The lowest energy per electron in the pair-hopping model on the simple cubic lattice

Spin-½ electrons move on an infinite three-dimensional lattice. The bond vectors, in the lattice basis, are (1,0,0), (0,1,0), (0,0,1). Each site has six bonds.

  H = Σ_bonds [−t T_ij − W P_ij] + Σ_sites U d_i,

with T_ij = Σ_σ (c†_iσ c_jσ + h.c.), n_i = n_i↑ + n_i↓, d_i = n_i↑ n_i↓ and P_ij = c†_i↑ c†_i↓ c_j↓ c_j↑ + h.c. Here t = 1, W = 1 and U = −2. What is the least x = x_c for which H + xN ≥ 0 at every electron number N? Then −x_c is the infimum of the energy per electron.

Bounds are rounded outwards (lower ones down, upper ones up), and Lanczos's values of Δ up; a tiny safety margin can shift even round values. Percentages come from the printed bounds.

A lower bound on x_c. A pair of energy Δ shows that x_c ≥ −Δ/2. The one-electron band is ε = −2 cos k₁ − 2 cos k₂ − 2 cos k₃. Apply c†_i↑ c†_i↓, summed over the cells R with phase exp(ik·R) at k = (0, 0, 0), to the empty lattice. Lanczos's recursion from this state has the diagonal elements −8, 0, 0, 0, 0 and squared couplings 24, 36, 340/9, 308/9. Two vectors give Δ = −4 − √(16 + 24) ≤ −10.3245, and further ones −11.0699, −11.4294 and −11.6111.
A larger basis has every configuration, up to translation, that H reaches in a few steps from a pair within one site. With 129 of them, the lowest Δ is about −11.625 at k = (0, 0, 0), −10.045 at (0, 0, π/2), −7.920 at (0, 0, π), −6.424 at (0, π, π/2), −3.804 at (0, π, π), −5.083 at (2π/3, 2π/3, 2π/3) and 0.000 at (π, π, π). At k = (0, 0, 0) the proved bounds are:
steps | configurations | x_c is at least
1 | 7 | 5.1622
2 | 25 | 5.5349
3 | 63 | 5.7161
4 | 129 | 5.8125
6 | 377 | 5.9036
8 | 833 | 5.9429
One electron at k = (0, 0, 0) has energy at most −6.0000, so x_c ≥ 6, which is better.

An upper bound. Spread the terms of one cell of H + xN over equivalent places in a cluster operator h. The whole is then a positive sum of symmetric copies of h, so if the empty state is lowest in each, it is an exact ground state. The table has the least x for which this was proved, with each type of term's total shared equally and with the shares optimized. Sites are named by position, so 100 is the site at (1,0,0).
row | sites | bonds | equal weights | optimized | excess over 6 | seconds
(a) | 000 001 | 1 | 8.325 | 8.325 | 39% | <0.1
(b) | 000 001 010 | 2 | 8.359 | 7.773 | 30% | <0.1
(c) | 000 001 010 011 | 4 | 7.516 | 7.516 | 25% | <0.1
(d) | 000 001 010 100 | 3 | 8.834 | 7.465 | 24% | <0.1
(e) | 000 001 010 011 100 | 5 | 7.906 | 7.303 | 22% | 0.1
(f) | 001 010 011 012 021 | 4 | 9.378 | 7.261 | 21% | <0.1
(g) | 000 001 010 011 100 101 | 7 | 7.511 | 7.174 | 20% | 0.2
(h) | 001 010 011 012 021 111 | 5 | 9.923 | 7.113 | 19% | 0.1
(i) | 000 001 010 011 100 101 110 | 9 | 7.347 | 7.082 | 18% | 0.6
(j) | 011 101 110 111 112 121 211 | 6 | 10.453 | 7.001 | 17% | 0.4
(k) | 000 001 010 011 100 101 110 111 | 12 | 7.009 | 7.009 | 17% | 1
(l) | 011 012 101 110 111 112 121 211 | 8 | 9.429 | 6.929 | 15% | 2

Row (a), with sites numbered from 1 as listed, has bonds 12. At x = 8.33, take
  h = −3 T_12 − 3 P_12 − 2(d_1 + d_2)/2 + 8.33(n_1 + n_2)/2.
With 1, 2, … electrons the lowest levels are all positive: about 1.17, 0.005, 8.50, 14.66. So x_c ≤ 8.33. The table's 8.325 has a separate certificate, not shown, with less rounded coefficients.

Row (b) has bonds 12 13. At x = 7.78, take
  h = −3(T_12 + T_13)/2 − 3(P_12 + P_13)/2 − 2.772 d_1 + 0.772(d_2 + d_3)/2 + 4.775 n_1 + 3.005(n_2 + n_3)/2.
The levels are all positive: about 0.46, 0.005, 1.71, 3.39, 9.49, 13.56. So x_c ≤ 7.78. The table's 7.773 has a separate certificate.

Row (g) has bonds 12 13 15 24 26 34 56. At x = 7.18, take
  h = −0.943 T_12 − 1.839(T_13 + T_15 + T_24 + T_26)/4 − 0.218(T_34 + T_56)/2 − 1.752 P_12 − 1.276(P_13 + P_15 + P_24 + P_26)/4 + 0.028(P_34 + P_56)/2 − 1.109(d_1 + d_2)/2 − 0.891(d_3 + d_4 + d_5 + d_6)/4 + 4.924(n_1 + n_2)/2 + 2.256(n_3 + n_4 + n_5 + n_6)/4.
The levels are all positive: about 0.15, 0.002, 0.44, 0.69, 1.21, 1.49, 2.06, 2.49, 4.11, 4.94, 9.34, 12.36. So x_c ≤ 7.18. The table's 7.174 has a separate certificate.

Row (h) has bonds 13 23 34 35 36. At x = 7.12, take
  h = −3(T_13 + T_23 + T_34 + T_35 + T_36)/5 − 3(P_13 + P_23 + P_34 + P_35 + P_36)/5 + 0.113(d_1 + d_2 + d_4 + d_5 + d_6)/5 − 2.113 d_3 + 3.006(n_1 + n_2 + n_4 + n_5 + n_6)/5 + 4.114 n_3.
The levels are all positive: about 0.15, 0.002, 0.63, 1.04, 1.72, 2.19, 2.92, 3.45, 4.23, 4.81, 9.42, 12.24. So x_c ≤ 7.12. The table's 7.113 has a separate certificate.

Row (l) is best, and equal weights reach only 7.009. Result: 6 ≤ x_c ≤ 6.929. So no larger complex can lie more than 0.929 per electron below the best of the trial states. The upper bound comes from row (l), by a separate certificate that is not shown.